Dicke model of 20 + 2 + 5 qubits with a diamagnetic term and a direct dipole coupling

Qubits with Pauli matrices X, Y, Z form groups of N = 20, 2 and 5, and Σₛ sums over group s. They couple to an untruncated mode through q = a + a† and yₛ = ΣₛXᵢ/√Nₛ. In units of a's quantum,
H = a†a + 0.25Σ₁Zᵢ + Σ₂Zᵢ + 2Σ₃Zᵢ + 0.25q² + 0.3qy₁ + 0.5qy₂ + 0.3qy₃ + 0.1y₃².
Enclose the ground energy E over all spin sectors, and ⟨q²⟩.

Bounds and percentage ranges are rounded outwards (lower ends down, upper ends up), and product states' energies are rounded up. Gaps and percentage errors come from the printed numbers.

With |A|² = A†A, a†a = |a − a†|²/4 + q²/4 − 1/2, so the commuting coordinates x = (q, y₁, y₂, y₃) have the potential xᵀKx/4, with K = [2, 0.6, 1, 0.6; 0.6, 0, 0, 0; 1, 0, 0, 0; 0.6, 0, 0, 0.4]. The qubits' splittings are Δ = 0.5, 2, 4. If each group were an oscillator (Holstein–Primakoff), the squared frequencies would be the eigenvalues of diag(1, 0.5, 2, 4)(K + diag(0, 0.5, 2, 4)), so z⁴ − 23.85z³ + 115.88z² − 123.492z + 12.288 = 0 and z ≈ 0.111, 1.33, 4.72, 17.7. The unrounded roots estimate E as (Σ√z − 7.5)/2 − 17 ≈ −16.8180. A product state with ⟨X⟩ = 0, 0, 0, and each mode in its best Gaussian state, gives E ≤ −16.6928. Ritz's method on 1638 permutation-symmetric states about it gives E ≤ −16.8134, a gain of C ≈ 0.121.

From below, subtract |A|²/4 for one operator A on each mode and each qubit, as if the ground state were a Gaussian in x.
For a: A = (a − a†) + 1.305q + 0.365y₁ + 0.313y₂ + 0.111y₃. Its commutator leaves (1.305 − 1)/2 = 0.1525.
For a qubit of group 1: A = −icY + 0.715(X − y₁/√20) + (0.256q + 0.61y₁ − 0.034y₂ − 0.006y₃)/√20. Its own X has the weight 0.715 + (0.61 − 0.715)/20 = 0.70975, so c = 0.5/0.70975 ≈ 0.70447 makes the commutator supply 0.25Z. In the sum over the group, Σ(X − y/√N)² = N − y² and its cross terms cancel, so the group costs 20(c² + 0.715²)/4 ≤ 5.0376.
For a qubit of group 2: A = −icY + 1.451(X − y₂/√2) + (0.426q − 0.066y₁ + 1.416y₂ − 0.008y₃)/√2. Its own X has the weight 1.451 + (1.416 − 1.451)/2 = 1.4335, so c = 2/1.4335 ≈ 1.3952, and the cost is 2(c² + 1.451²)/4 ≤ 2.026.
For a qubit of group 3: A = −icY + 1.983(X − y₃/√5) + (0.221q − 0.018y₁ − 0.011y₂ + 2.078y₃)/√5. Its own X has the weight 1.983 + (2.078 − 1.983)/5 = 2.002, so c = 4/2.002 ≈ 1.9980, and the cost is 5(c² + 1.983²)/4 ≤ 9.9054.
Let W's rows be the linear forms in x that end each A. What is left of K is
K + diag(0, 0.715², 1.451², 1.983²) − WᵀW = [0.001122, −0.000391, −0.000546, 0.000851; −0.000391, 0.00122, −0.000247, 0.000021; −0.000546, −0.000247, 0.001099, −0.000761; 0.000851, 0.000021, −0.000761, 0.001784].
That is positive semidefinite, with the nonzero pivots 0.0011, 0.0011, 6.6e-4, 9.7e-4, so E ≥ 0.1525 − 5.0376 − 2.026 − 9.9054 = −16.8165.

With more digits, and with parts of W left out:
restriction | lower bound | gap/C | time
no x in the mode's A (adiabatic) | −17.402 | 4.9 | 10 ms
W diagonal | −17.994 | 9.8 | 10 ms
no q in the qubits' A | −16.939 | 1.0 | 20 ms
no y in the mode's A | −16.976 | 1.3 | 10 ms
no restriction | −16.8149 | 0.012 | 10 ms
The oscillator estimate is too low by 2.5% to 3.9% of C.

Re-optimized squares give H + 0.05q² ≥ −16.7689 and H − 0.05q² ≥ −16.8664. Subtracting E ≤ −16.8134 and dividing shows 0.89 ≤ ⟨q²⟩ ≤ 1.06 in the ground state, where a's vacuum has 1.

With one thing changed, and C taken afresh in each row:
change | product state's ⟨X⟩ | its energy | oscillator estimate | E | gap/C
mode–qubit couplings × 0.25 | 0, 0, 0 | −16.6928932 | −16.7013339 | [−16.7009002, −16.7008972] | 3.7e-4
× 0.5 | 0, 0, 0 | −16.692893 | −16.720404 | [−16.719925, −16.719885] | 0.0015
× 0.75 | 0, 0, 0 | −16.69289 | −16.75590 | [−16.75502, −16.75475] | 0.0044
× 1.5 | 0.71, 0.799, 0.228 | −17.271 | unstable | [−17.512, −17.387] | 1.1
× 2 | 0.923, 0.954, 0.49 | −20.887 | unstable | [−21.059, −20.946] | 1.9
each N × 4 | 0, 0, 0 | −67.69289 | −67.81802 | [−67.81720, −67.81674] | 0.0037
each N × 20 | 0, 0, 0 | −339.69289 | −339.81802 | [−339.81786, −339.81775] | 8.8e-4